Ising model on the triangles-in-kagome lattice, with J₁, J₁′, J₂′, J₃ and h

The infinite triangles-in-kagome lattice has sites (2,0), (0,2), (2,2) of type A and (−1,−1), (2,−1), (1,1), (2,1), (−1,2), (1,2) of type B, repeated with periods (4,0) and (0,4), with metric R² = x² + xy + y². Each site has a spin σ = ±1, and H = Σ J σᵢσⱼ − Σ h σᵢ, counting each pair once, with couplings labelled by symmetry class.

class | R² | example | pairs per site
1 | 1 | (2,0) to (1,1), A–B | 4/3
1′ | 1 | (1,1) to (2,1), B–B | 2/3
2′ | 3 | (2,−1) to (1,1), B–B | 2/3
3 | 4 | (2,0) to (0,2), A–A | 2/3

Bound the ground-state energy per site, E₀, for (J₁, J₁′, J₂′, J₃, h) = (−8, 8, −5, 2, 1), (4, 3, −4, 2, 4), (3, −1, 1, 1, 2) and (4, −1, 3, 4, 1).

With spatial averages M = ⟨σ⟩ and C = ⟨σᵢσⱼ⟩, the energy per site is E = (4/3)J₁C₁ + (2/3)J₁′C₁′ + (2/3)J₂′C₂′ + (2/3)J₃C₃ − (1/3)hM_A − (2/3)hM_B. An inequality that holds in every state of a small cluster can be averaged over all the cluster's symmetry images. That makes it a linear constraint on these moments in any configuration, periodic or not. Below, a, b, c, … are the values on a cluster's sites, in order, and brackets give the classes of their pairs. Each step adds a constraint that the last optimum violates, and minimizes E again. The steps were picked from a wider search, with the final certificate known.

For (−8, 8, −5, 2, 1), E = −(1/3)M_A − (2/3)M_B − (32/3)C₁ + (16/3)C₁′ − (10/3)C₂′ + (4/3)C₃. Term by term, E ≥ −65/3 at the moments (M_A, M_B, C₁, C₁′, C₂′, C₃) = (1, 1, 1, −1, 1, −1).
On the pair a (1,1), b (2,1) [types BB; in class 1′], L₁ = ⟨(1−a)(1−b)⟩ = 1 − 2M_B + C₁′ ≥ 0. It was −2 at the last optimum; now linear programming gives E ≥ −21 at (1, 0, 1, −1, 1, −1).
On (2,0), (0,2) [types AA; in class 3], L₂ = ⟨(1−a)(1−b)⟩ = 1 − 2M_A + C₃ ≥ 0. It was −2; now E ≥ −62/3 at (0, 0, 1, −1, 1, −1).
On the equilateral triangle a (2,0), b (1,1), c (2,1) [types ABB; ab, ac in class 1; bc in 1′], ⟨(b+c−a)²⟩ = 3 − 4C₁ + 2C₁′ ≥ 1, as the sum is odd, so L₃ = 1 − 2C₁ + C₁′ ≥ 0. It was −2; now E ≥ −32/3 at (0, 1, 1, 1, 1, −1).
On (2,0), (0,2), (2,2) [types AAA; all pairs in class 3], (a+b+c)² ≥ 1 gives L₄ = 1 + 3C₃ ≥ 0. It was −2; now E ≥ −89/9 at (1/3, 1, 1, 1, 1, −1/3).
On (2,0), (1,1), (0,2) [types ABA; ab, bc in 1; ac in 3], (a−b+c)² ≥ 1 gives L₅ = 1 − 2C₁ + C₃ ≥ 0. It was −4/3; now E ≥ −85/9 at (1/3, 1/3, 1/3, −1/3, 1, −1/3).
The certificate is E + 85/9 = (1/3)L₁ + (1/6)L₂ + 5L₃ + (5/18)L₄ + (1/3)L₅ + (10/3)(1 − C₂′), in which no term is negative. From above, a search of periodic cells suggests σ = −1 only at (2,−2), (3,−2), (−2,0), (6,1), (0,2), (1,2), (−1,3), (2,3), (1,5), with periods (4,4), (−4,8) (27-site cell). Per cell 12 of 36, 12 of 18, 0 of 18 and 12 of 18 pairs are antiparallel, which matches the optimum, so E₀ = −85/9.
Relative to the ordering energy (a uniformly random configuration’s energy minus this one’s), 85/9, the gap went 129%, 122%, 119%, 13%, 4.7%, 0, and dropping one constraint reopens it to 4.7% (L₁), 2.4% (L₂), 94% (L₃), 5.9% (L₄) or 4.7% (L₅). For general couplings the multipliers are h/3 on L₁, h/6 on L₂, (2J₁′ − h)/3 on L₃, (4J₁ + 4J₁′ + 4J₃ − 3h)/18 on L₄, (h − 2J₁ − 2J₁′)/3 on L₅ and −2J₂′/3 on (1 − C₂′). Varying h alone, the proof holds for 0 ≤ h ≤ 8/3. Above 8/3 the structure is beaten by σ = +1 everywhere, with moments (1, 1, 1, 1, 1, 1).

For (4, 3, −4, 2, 4), E = −(4/3)M_A − (8/3)M_B + (16/3)C₁ + 2C₁′ − (8/3)C₂′ + (4/3)C₃. With L₁ to L₅, E ≥ −98/9 at (1/3, 0, −1, −1, 1, −1/3).
On (2,0), (1,1) [types AB; in class 1], L₆ = ⟨(1−a)(1−b)⟩ = 1 − M_A − M_B + C₁ ≥ 0. It was −1/3; now E ≥ −94/9 at (0, 0, −1, −1, 1, −1/3).
On the sites of L₅, (a+b+c)² ≥ 1 gives L₇ = 1 + 2C₁ + C₃ ≥ 0. It was −4/3; now E ≥ −26/3 at (0, 0, −1, −1, 1, 1).
On the sites of L₃, (a+b+c)² ≥ 1 gives L₈ = 1 + 2C₁ + C₁′ ≥ 0. It was −2; now E ≥ −62/9 at (1/3, 1/3, −1/3, −1/3, 1, −1/3).
The certificate is E + 62/9 = (2/3)L₁ + (2/9)L₄ + (4/3)L₆ + (2/3)L₇ + (4/3)L₈ + (8/3)(1 − C₂′). Take σ = −1 only where x − y ≡ 0 mod 3 (27-site cell). Per cell 24 of 36, 12 of 18, 0 of 18 and 12 of 18 pairs are antiparallel, which matches the optimum, so E₀ = −62/9.
Relative to the ordering energy, 62/9, the gap went 58%, 52%, 26%, 0, and dropping one constraint reopens it to 13% (L₁), 26% (L₆), 13% (L₇) or 26% (L₈). Dropping just L₄ costs nothing. For general couplings the multipliers are h/6 on L₁, (2J₁′ + 2J₃ − 2J₁)/9 on L₄, h/3 on L₆, (2J₁ − 2J₁′)/3 on L₇, (4J₁′ − h)/6 on L₈ and −2J₂′/3 on (1 − C₂′). Varying h alone, the proof holds for 0 ≤ h ≤ 12. Above 12 the structure is beaten by σ = −1 only where 2x + y ≡ 2 mod 4 (9-site cell), with moments (−1/3, 1, −1/3, 1, 1, −1/3).

For (3, −1, 1, 1, 2), E = −(2/3)M_A − (4/3)M_B + 4C₁ − (2/3)C₁′ + (2/3)C₂′ + (2/3)C₃. With L₁ to L₈, E ≥ −16/3 at (−1, 1, −1, 1, −1, 1).
On (2,−1), (1,1) [types BB; in class 2′], L₉ = ⟨(1−a)(1−b)⟩ = 1 − 2M_B + C₂′ ≥ 0. It was −2; now E ≥ −14/3 at (0, 0, −1, 1, −1, 1).
On (2,−1), (2,0), (1,1) [types BAB; ab, bc in 1; ac in 2′], (a+b+c)² ≥ 1 gives L₁₀ = 1 + 2C₁ + C₂′ ≥ 0. It was −2; now E ≥ −4 at (−1, 1, −1, 1, 1, 1).
The certificate is E + 4 = (2/3)L₆ + (2/3)L₇ + (1/3)L₉ + (1/3)L₁₀ + (4/3)(1 + C₁) + (2/3)(1 − C₁′). Take σ = −1 on type A and σ = +1 on type B. Per cell 12 of 12, 0 of 6, 0 of 6 and 0 of 6 pairs are antiparallel, which matches the optimum, so E₀ = −4.
Relative to the ordering energy, 4, the gap went 33%, 17%, 0, and dropping one constraint reopens it to 33% (L₆), 22% (L₇) or 17% (L₁₀). Dropping just L₉ costs nothing. As M_B = 1 − (1/2)L₉ + (1/2)L₁₀ − (1 + C₁), and M_B ≤ 1 always, any configuration within ε of E₀ has 1 − (3/2)ε ≤ M_B ≤ 1.

For (4, −1, 3, 4, 1), E = −(1/3)M_A − (2/3)M_B + (16/3)C₁ − (2/3)C₁′ + 2C₂′ + (8/3)C₃. With L₁ to L₁₀, E ≥ −13/3 at (1/3, 1/3, −1/3, 1, −1/3, −1/3).
On a (2,0), b (1,1), c (2,1), d (0,2), e (2,2) [types ABBAA; ab, ac, bd, ce in 1; bc in 1′; be, cd in a further class 2, with R² = 3; ad, ae, de in 3], ⟨(2a−b+2c+d+2e−1)²⟩ = 15 − 10M_A − 2M_B + 10C₁ − 4C₁′ + 16C₃ ≥ 1, so L₁₁ = 7 − 5M_A − M_B + 5C₁ − 2C₁′ + 8C₃ ≥ 0. It was −4/3; now E ≥ −191/45 at (1/15, 1/3, −1/3, 1, −1/3, −1/3).
On a (2,0), b (1,1), c (2,1), d (0,2), e (2,2) [types ABBAA], add these lines, whose means follow the arrows:
  −2(a + d + e) → −6M_A
  −(b + c) → −2M_B
  2(bd + ce) + ab + ac → 6C₁
  −2bc → −2C₁′
  2(ad + ae + de) → 6C₃
Over 2⁵ states the least sum is −6, so L₁₂ = 3 − 3M_A − M_B + 3C₁ − C₁′ + 3C₃ ≥ 0. It was −8/15; now E ≥ −113/27 at (−1/9, 1/3, −1/3, 1, −1/3, −1/3).
The certificate is E + 113/27 = (14/27)L₄ + (7/9)L₇ + (5/18)L₉ + (31/18)L₁₀ + (1/9)L₁₂ + (5/9)(1 − C₁′). Take σ = −1 only at (1,−3), (2,−3), (1,−2), (2,−2), (2,0), (0,2), (3,2), (2,3), (3,3), (0,6), (2,6), with periods (4,0), (−4,12) (27-site cell). Per cell 24 of 36, 0 of 18, 12 of 18 and 12 of 18 pairs are antiparallel, which matches the optimum, so E₀ = −113/27.
Relative to the ordering energy, 113/27, the gap went 3.5%, 1.4%, 0, and dropping one constraint reopens it to 23% (L₄), 25% (L₇), 8.8% (L₉), 30% (L₁₀) or 1.4% (L₁₂). The simpler choice of σ = −1 only where x + 2y ≡ 0 mod 4 (9-site cell) has moments (1/3, 1/3, −1/3, −1/3, −1/3, −1/3), so the certificate's nonzero term is 1 − C₁′ = 4/3, and it lies (5/9)·(4/3) = 20/27 above the lower bound.

The searches whose results were kept took 0.3 s.